A quantum dot of 19 unit cubes in four layers

Layer 1:
· A · ·
· · · ·
· · · ·
· · · ·

Layer 2:
· B · ·
C D E F
G H I J
K L M ·

Layer 3:
· · · ·
· N O ·
· P Q ·
· · · ·

Layer 4:
· · · ·
· R S ·
· · · ·
· · · ·

Layers are stacked along z, with x to the right and y up the page. Bound the lowest eigenvalue λ of the continuum −∇² in the union of A to S, with ψ = 0 on its surface. Where is the coarse lower bound's slack?

Bounds are rounded outwards (lower ones down, upper ones up). Gaps come from the printed bounds.

Enlarging the dot lowers λ, so the enclosing 4×4×4 box gives λ ≥ π²(1/16 + 1/16 + 1/16) ≥ 1.850. The ball of the same volume 19, with a radius just under 1.6554, lies lower too (Faber–Krahn), so λ ≥ π²/1.6554² ≥ 3.601. Along a wall-to-wall chord of length ℓ, the kinetic energy is at least π²/ℓ² per unit probability. Summed over the axis-parallel chords through a point, 1/ℓ² is 1/16 + 1/16 + 1/9 = 17/72 in D; 1/16 + 1/9 + 1/9 = 41/144 in E; 1/16 + 1/16 + 1/4 = 3/8 in H; 1/16 + 1/9 + 1/4 = 61/144 in I; 1/9 + 1/4 + 1/4 = 11/18 in N and O; 1/4 + 1/4 + 1/4 = 3/4 in P and Q; and no less in A, B, C, F, G, J, K, L, M, R and S. So λ ≥ 17π²/72 ≥ 2.330.

A plane section, which costs at least its own lowest level (certified separately), can replace two of the chords. Each cube then pays for its section and for the chord normal to it.

normal | sections and their lower bounds | a cheapest cube | λ ≥
x | ABDHLNPR 4.28; EIMOQS 4.48; CGK 10.96; FJ 12.33 | D: 4.28 + π²/16 | 4.89
y | CDEFNORS 3.39; GHIJPQ 4.48; KLM 10.96; AB 12.33 | D: 3.39 + π²/16 | 4.00
z | BCDEFGHIJKLM 1.86; NOPQ 4.93; RS 12.33; A 19.73 | D: 1.86 + π²/9 | 2.95

The inscribed 2×2×2 box DEHINOPQ gives λ ≤ 3π²/4 ≤ 7.403. A better trial state mixes the normalized ground states of four boxes, each extended by zero: u₁ on DEHINOPQ (2×2×2, level 7.403), u₂ on CDEGHIKLM (3×3×1, level 12.07), u₃ on CDEFGHIJ (4×2×1, level 12.96) and u₄ on DENORS (2×1×3, level 13.44). Where they overlap, (∫uᵢuⱼ, ∫∇uᵢ·∇uⱼ) is (0.394, 1.84) for u₁u₂; (0.509, 2.83) for u₁u₃; (0.486, 2.94) for u₁u₄; (0.722, 8.37) for u₂u₃; (0.103, 0.342) for u₂u₄; (0.182, 0.763) for u₃u₄. These are rounded to the safe side, and ψ = 10u₁ + 2u₂ + u₃ + u₄ has ∫ψ² ≥ 145.324 and ∫|∇ψ|² ≤ 1040.354, so λ ≤ 7.159.

Hersch's method gives each shared face its own number p, and adds p∫ψ² over that face to the energy on one side and −p∫ψ² on the other, which changes nothing in total. Each cube then separates into intervals with these Robin coefficients at their ends (∞ at walls), and λ is at least the lowest cube's level. The table gives each interval's two coefficients and its ground state, with rounded constants and coordinates measured within the cube, and adds up the exact levels, each rounded down.

cube | x ends: ground state | y | z | level ≥
A | (∞, ∞): sin(πx) | (∞, ∞): sin(πy) | (∞, −3.7): sinh(3.70z) | 9.86 + 9.86 − 13.66 = 6.06
B | (∞, ∞): sin(πx) | (−3.2, ∞): sinh(3.19(1−y)) | (3.7, ∞): sin(2.54(1−z)) | 9.86 − 10.18 + 6.45 = 6.13
C | (∞, −2.5): sinh(2.46x) | (0, ∞): cos(πy/2) | (∞, ∞): sin(πz) | −6.08 + 2.46 + 9.86 = 6.24
D | (2.5, 0.2): sin(1.26x + 0.47) | (−0.1, 3.2): sin(1.14(1−y) + 0.34) | (∞, 0.4): sin(1.79z) | 1.58 + 1.30 + 3.20 = 6.08
E | (−0.2, 2.4): sin(0.982(1−x) + 0.39) | (−0.1, ∞): sin(1.50(1−y)) | (∞, 0.2): sin(1.69z) | 0.96 + 2.26 + 2.85 = 6.07
F | (−2.4, ∞): sinh(2.36(1−x)) | (−0.3, ∞): sin(1.35(1−y)) | (∞, ∞): sin(πz) | −5.56 + 1.82 + 9.86 = 6.12
G | (∞, −2.2): sinh(2.14x) | (1.5, 0): cos(0.988(1−y)) | (∞, ∞): sin(πz) | −4.58 + 0.97 + 9.86 = 6.25
H | (2.2, 0): cos(1.11(1−x)) | (2.2, 0.1): sin(1.17y + 0.49) | (∞, 0.5): sin(1.84z) | 1.22 + 1.36 + 3.37 = 5.95
I | (0, 2.6): cos(1.15x) | (2.5, 0.1): sin(1.20y + 0.45) | (∞, 0.4): sin(1.79z) | 1.33 + 1.45 + 3.20 = 5.98
J | (−2.6, ∞): sinh(2.57(1−x)) | (∞, 0.3): sin(1.74y) | (∞, ∞): sin(πz) | −6.61 + 3.03 + 9.86 = 6.28
K | (∞, −1.6): sinh(1.43x) | (∞, −1.5): sinh(1.29y) | (∞, ∞): sin(πz) | −2.04 − 1.66 + 9.86 = 6.16
L | (1.6, 0): cos(1.01(1−x)) | (∞, −2.2): sinh(2.14y) | (∞, ∞): sin(πz) | 1.01 − 4.58 + 9.86 = 6.29
M | (0, ∞): cos(πx/2) | (∞, −2.5): sinh(2.46y) | (∞, ∞): sin(πz) | 2.46 − 6.08 + 9.86 = 6.24
N | (∞, 0.1): sin(1.63x) | (0.1, ∞): sin(1.63(1−y)) | (−0.4, 2.5): sin(0.797(1−z) + 0.31) | 2.66 + 2.66 + 0.63 = 5.95
O | (−0.1, ∞): sin(1.50(1−x)) | (0.2, ∞): sin(1.69(1−y)) | (−0.2, 2.5): sin(0.994(1−z) + 0.38) | 2.26 + 2.85 + 0.98 = 6.09
P | (∞, 0): sin(πx/2) | (∞, −0.1): sin(1.50y) | (−0.5, ∞): sin(1.17(1−z)) | 2.46 + 2.26 + 1.35 = 6.07
Q | (0, ∞): cos(πx/2) | (∞, −0.2): sin(1.43y) | (−0.4, ∞): sin(1.26(1−z)) | 2.46 + 2.05 + 1.59 = 6.10
R | (∞, 0): sin(πx/2) | (∞, ∞): sin(πy) | (−2.5, ∞): sinh(2.46(1−z)) | 2.46 + 9.86 − 6.08 = 6.24
S | (0, ∞): cos(πx/2) | (∞, ∞): sin(πy) | (−2.5, ∞): sinh(2.46(1−z)) | 2.46 + 9.86 − 6.08 = 6.24

Hence λ ≥ 5.95, set by H and N, which beats the planes' 4.89. Subdividing tightens this. Each row below uses the optimal p on its grid for the lower bound, and Rayleigh–Ritz with piecewise triquadratic functions for the upper one. Graded parts grow as 1:3:5 from both ends.

parts per side | numbers p | functions | lower | upper | gap/upper | time
1 | 28 | 59 | 6.05 | 6.65 | 9.0% | 10 ms
2 equal | 340 | 799 | 6.22 | 6.54 | 4.9% | 80 ms
4 equal | 3184 | 7967 | 6.35 | 6.51 | 2.5% | 1.1 s
4 graded | 3184 | 7967 | 6.38 | 6.50 | 1.8% | 0.9 s
6 graded | 11268 | 28799 | 6.433 | 6.486 | 0.82% | 10 s

With undivided cubes, the best p makes all 19 levels equal, and their Lagrange multipliers act as probabilities. On the best trial state the 19 inequalities have a total slack of 6.486 − 6.05 ≈ 0.44. The shares, uncertified, are:

cube | multiplier | trial probability | slack
H | 15.1% | 15.1% | 21.2%
I | 14.3% | 14.3% | 18.0%
D | 12.4% | 12.9% | 19.6%
E | 9.9% | 11.5% | 7.5%
N | 11.6% | 11.4% | 7.8%
O | 10.9% | 11.0% | 7.7%
P | 10.2% | 10.3% | 4.1%
Q | 9.9% | 10.1% | 3.6%
L | 1.0% | 0.6% | 1.2%
G | 0.9% | 0.6% | 1.2%
M | 0.7% | 0.4% | 1.2%
C, J (each) | 0.6% | 0.4% | 1.2%
F, R, S (each) | 0.5% | 0.3% | 0.9%
B | 0.3% | 0.1% | 1.8%
the other two together | 0.1% | <0.1% | <0.1%